Which solvable potential comes closest to the Gaussian-screened Coulomb potential in two dimensions?

In the continuum in two dimensions, H = −½∇² + V(r) in atomic units, with V(r) = −e^(−0.25r²)/r. With n radial nodes, bound the level (n = 0, m = 0) by pointwise comparison with solvable potentials. Errors, in brackets, are relative to the binding energy.

Bounds are rounded outwards (lower ones down, upper ones up). Errors and the gap come from the printed numbers.

Let U be V plus the centrifugal term. If U − W ≥ c everywhere, min–max puts each level above c plus W's level, and U − W ≤ c puts it below. Each c is proved in interval arithmetic, for rounded parameters. Only some of the forms tried are listed. On each side the last is the best, leaving aside any that barely improves on a simpler one. Errors are measured from the middle of the node count's interval.

For n = 0, m = 0, U = −e^(−0.25r²)/r − 0.125/r², and a validated node count gives −1.8867 < E < −1.8866.
- The Coulomb form, W = ½[s(s − 1)/r² − b/r], has the level ½[−b²/(2n + 2s)²]. With s = 0.5 and b = 2: W = −0.125/r² − 1/r and U − W ≥ 0, tightest at r = 0 and ∞. Adding ½[−(2/1)²] ≈ −2.000 gives E ≥ −2.00 (6.0%).
- The Eckart form, W = ½[s(s − 1)α²/sinh²(αr) − bα coth(αr)], has the level ½[−b²/(2n + 2s)² − α²(n + s)²] if b > 2α(n + s)². With α = 0.13, s = 0.5 and b = 2.03: W = −0.0021125/sinh²(0.13r) − 0.13195 coth(0.13r) and U − W ≥ 0.1227, tightest at r ≈ 0.24. Adding ½[−(2.03/1)² − 0.065²] ≈ −2.0626 gives E ≥ −1.940 (2.8%).
- From below, the search found no gain from moving s away from 0.5 in the Coulomb form.
- Coulomb, with s = 0.5 and b = 2: W = −0.125/r² − 1/r and U − W ≤ 0.32, tightest at r ≈ 2.2. Adding ½[−(2/1)²] ≈ −2.000 gives E ≤ −1.68 (11%).
- From above, the search found no gain from moving s away from 0.5 in the Coulomb form.
The gap is 14%. This is how far the two best curves lie from U:
r | 0.053 | 0.17 | 0.41 | 0.81 | 1.4
probability inside r | 2% | 15% | 50% | 85% | 98%
Eckart, below | 0.173 | 0.008 | 0.016 | 0.087 | 0.172
Coulomb, above | 0.307 | 0.278 | 0.220 | 0.133 | 0.043